Temple's bound with a proved gap for a 10-site piece of the triangular lattice in the Hubbard model

The sites, with one orbital each, lie on a triangular grid:

       1
 2   3   4
   5   6   7   8
     9      10

The 16 nearest-neighbour bonds are 2–3–4, 5–6–7–8, 1–3, 1–4, 2–5, 3–5, 3–6, 4–6, 4–7, 5–9, 6–9, 7–10 and 8–10. The Hamiltonian is H = −t Σ hᵢⱼ + Σ εᵢnᵢ + U Σ nᵢ↑nᵢ↓, where hᵢⱼ = Σσ (c†ᵢσ cⱼσ + h.c.) hops along a bond. Here t = −1 and U = 0.5, so energies are in units of |t|. The site energy εᵢ is −2 on site 5, and 0 elsewhere.

With nine electrons and total spin 3/2, this finite lattice model has 19,800 multiplets, with energies E₀ ≤ E₁ ≤ …. We bound E₀ from both sides, using only products of the Hamiltonian with vectors.

Bounds are rounded outwards: lower ones (including Temple's ρ) down, and upper ones (the mean energies) up. Differences and percentages come from the printed numbers.

Temple's inequality says that a state with mean energy m and variance σ² gives E₀ ≥ m − σ²/(ρ − m), provided that m < ρ ≤ E₁. It follows from ⟨(H − E₀)(H − ρ)⟩ ≥ 0. A Ritz value for E₁ is an upper bound, so it can't serve as ρ. But the repulsion is positive, so no level Eⱼ falls as U grows, and at U = 0 all are known. The one-electron levels are −2.9748, −2.0897, −1.6407, −1.1406, −1, −0.3041, 0.6356, 1.0247, 1.9777 and 3.5118. Listing their occupations from the lowest up, the free quartets begin:

level | occupations | energy
E₀ | 222111 | −15.8551
E₁ | 221211 | −15.3550
E₂ | 221121 | −15.2144
E₃ | 2221101 | −14.9154
E₄ | 212211 | −14.9060
E₅ | 212121 | −14.7654
E₆ | 22211001 | −14.5263
E₇ | 221112 | −14.5185
E₈ | 2212101 | −14.4153

The free E₁ gives ρ = −15.355, but at U = 0.5 the best trial state has m = −14.9245157, which is above it. So start from E₈ ≥ −14.416 and raise U in steps, with the start and the steps planned from the numerical low spectrum up to the final U. Eⱼ ≥ x means that at most j levels lie below x, so finding i of them in a window under x leaves at most j − i below the window, there and at all larger U. Residuals verify each value to 10⁻⁴ (0.2 s in all, without the planning).

U | known | eigenvalues found below that | conclusion
0.05 | E₈ ≥ −14.416 | −14.4197, −14.4302 | E₆ ≥ −14.431
0.15 | E₆ ≥ −14.431 | −14.4718 | E₅ ≥ −14.472
0.2 | E₅ ≥ −14.472 | −14.5303, −14.5427 | E₃ ≥ −14.543
0.3 | E₃ ≥ −14.543 | −14.6377 | E₂ ≥ −14.638
0.35 | E₂ ≥ −14.638 | −14.7159 | E₁ ≥ −14.716

So ρ = −14.716 is valid at U = 0.5, whereas such a chain from E₅ or E₆ is estimated to end near −14.90 or −14.81. The trial states are Lanczos vectors grown from the free ground quartet, which has Σ⟨nᵢ↑nᵢ↓⟩ = 0.151 + 0.048 + 0.192 + 0.264 + 0.639 + 0.226 + 0.249 + 2×0.031 + 0.085 = 1.916, and so m ≈ −15.8551 + 0.5×1.916. The tridiagonal matrix begins with −14.90, −8.75, −7.47, −6.80, −4.26 on its diagonal and 0.37, 2.67, 3.07, 3.75 beside it. Lehmann's bound is Temple's for the vector of the same Krylov space that makes it highest. Widths are shares of the 0.0285 that m gains in all.

Lanczos steps | m ≥ E₀ | σ² | ρ − m | Temple | width | Lehmann | width
0 | −14.896 | 0.138 | 0.180 | −15.67 | 2716% | −15.67 | 2716%
1 | −14.9190 | 0.0257 | 0.2030 | −15.05 | 460% | −15.03 | 389%
2 | −14.923 | 0.00607 | 0.207 | −14.953 | 105% | −14.946 | 81%
3 | −14.92403 | 0.00193 | 0.20803 | −14.9334 | 33% | −14.9306 | 23%
4 | −14.9242 | 0.000837 | 0.2082 | −14.9283 | 14% | −14.9268 | 9.1%
6 | −14.92443 | 0.000255 | 0.20843 | −14.9257 | 4.5% | −14.92499 | 2.0%
8 | −14.92448 | 0.000120 | 0.20848 | −14.92506 | 2.0% | −14.92469 | 0.74%
10 | −14.924507 | 0.000044 | 0.208507 | −14.92472 | 0.75% | −14.924583 | 0.27%
12 | −14.9245157 | 0.0000155 | 0.2085157 | −14.924591 | 0.26% | −14.924543 | 0.096%

Taking E₀ ≈ −14.9245157, after one step the upper bound is off by 0.0055 and Temple's by 0.13. The inequality allows the admixed states to sit at ρ, 0.209 above E₀, while their typical excitation energy σ²/(m − E₀) is 0.0257/0.0055 ≈ 4.7. The numerical E₁ ≈ −14.451 in place of ρ would narrow Temple's last bracket by a factor of 2.27. Temple's last bound is −14.924591, and Lehmann's best gives −14.924543 ≤ E₀ ≤ −14.9245157. This quartet is nondegenerate, with the next at least 0.2085157 higher.